Ising chain, with J₁, J₂, K, L and h

An infinite chain has spins σ = ±1. The energy is the sum over i of w = J₁σᵢ₋₁σᵢ + J₂σᵢ₋₂σᵢ + Kσᵢ₋₂σᵢ₋₁σᵢ + Lσᵢ₋₃σᵢ₋₁σᵢ − hσᵢ. Bound the least energy per site, E₀, over all sequences, for (J₁, J₂, K, L, h) = (5, 1, −5, 7, 18) and (2, −1, 1, 2, 7).

A sequence is a walk v → v′ on 8 states, the last three symbols, and w(x) is the cost of appending x. For any function u, u(v′) − u(v) telescopes, so E₀ ≥ min [w + u(v′) − u(v)] over all steps. Any cycle's mean cost is an upper bound, and the best u reaches the minimum mean cycle.

For (5, 1, −5, 7, 18), no step is cheaper than appending + to +−−, so E₀ ≥ −5 − 1 − 5 − 7 − 18 = −36.

v | w(+) | w(−)
+++ | −10 | 10
++− | −24 | 24
+−+ | −2 | 2
+−− | −36 | 36
−++ | −24 | 24
−+− | −10 | 10
−−+ | −16 | 16
−−− | −22 | 22

Write the state as abd. A linear program finds the best polynomial u of each degree.
Karp's algorithm finds the cycle (+++−+−−), which gives E₀ ≤ −78/7. Gaps are relative to the full range of the energy per site, from the minimum to the maximum mean cycle, 232/7.
Degree 1, 3 coefficients: u = (11a + 23b + 40d)/3 gives E₀ ≥ −50/3, a gap of 17%.
Degree 2, 6 coefficients: u = (17a + 46b + 75d + 6ab + 22ad − 23bd)/7 gives E₀ ≥ −78/7. Then no excess Δ = w + u(v′) − u(v) + 78/7 is negative:

v | u | Δ(+) | Δ(−)
+++ | 143/7 | 8/7 | 0
++− | −5/7 | 0 | 96/7
+−+ | 85/7 | 32/7 | 0
+−− | −155/7 | 0 | 352/7
−++ | 53/7 | 0 | 188/7
−+− | −1 | 100/7 | 0
−−+ | 19/7 | 0 | 164/7
−−− | −19 | 76/7 | 232/7

Δ vanishes along +−− → −−+ → −++ → +++ → ++− → +−+ → −+− → +−−, which repeats (+++−+−−), so E₀ = (K − J₁ − J₂ − 7L − h)/7 = −78/7. No other cycle ties. A cheapest fault, …(+++−+−−) ++++−+−− (+++−+−−)…, pays 8/7 on +++ → +++. Now vary J₂ alone. As E₀ is concave, certificates at the crossings and limits (not shown) prove the whole table.

a ground state | E₀ | range
(+) | J₂ − 11 | J₂ ≤ 0
(+++−+−−) | (−77 − J₂)/7 | 0 ≤ J₂ ≤ 7
(+++−−) | (−39 − 3J₂)/5 | 7 ≤ J₂ ≤ 39/2
(++−−) | −J₂ | J₂ ≥ 39/2

For (2, −1, 1, 2, 7), no step is cheaper than appending + to ++−, so E₀ ≥ −2 − 1 − 1 − 2 − 7 = −13.

v | w(+) | w(−)
+++ | −3 | 3
++− | −13 | 13
+−+ | −3 | 3
+−− | −9 | 9
−++ | −7 | 7
−+− | −9 | 9
−−+ | −7 | 7
−−− | −5 | 5

Karp's algorithm finds the cycle (+++−), which gives E₀ ≤ −5. Gaps are relative to the full range, 10.
Degree 1, 3 coefficients: u = (2a + 2b + 13d)/3 gives E₀ ≥ −17/3, a gap of 6.7%.
Degree 2, 6 coefficients: u = (b + 5d − ab + 3ad)/2 gives E₀ ≥ −5. Then no excess Δ = w + u(v′) − u(v) + 5 is negative:

v | u | Δ(+) | Δ(−)
+++ | 4 | 2 | 0
++− | −4 | 0 | 18
+−+ | 4 | 0 | 4
+−− | −4 | 0 | 16
−++ | 2 | 0 | 6
−+− | 0 | 0 | 10
−−+ | 0 | 0 | 12
−−− | −2 | 2 | 10

Δ vanishes along ++− → +−+ → −++ → +++ → ++−, which repeats (+++−), so E₀ = (−K − L − h)/2 = −5. No other cycle ties. A cheapest fault, …(+++−) ++++− (+++−)…, pays 2 on +++ → +++. Now vary h ≥ 0 alone.

a ground state | E₀ | range
(+−) | −3 | 0 ≤ h ≤ 3
(+++−) | (−3 − h)/2 | 3 ≤ h ≤ 11
(+) | 4 − h | h ≥ 11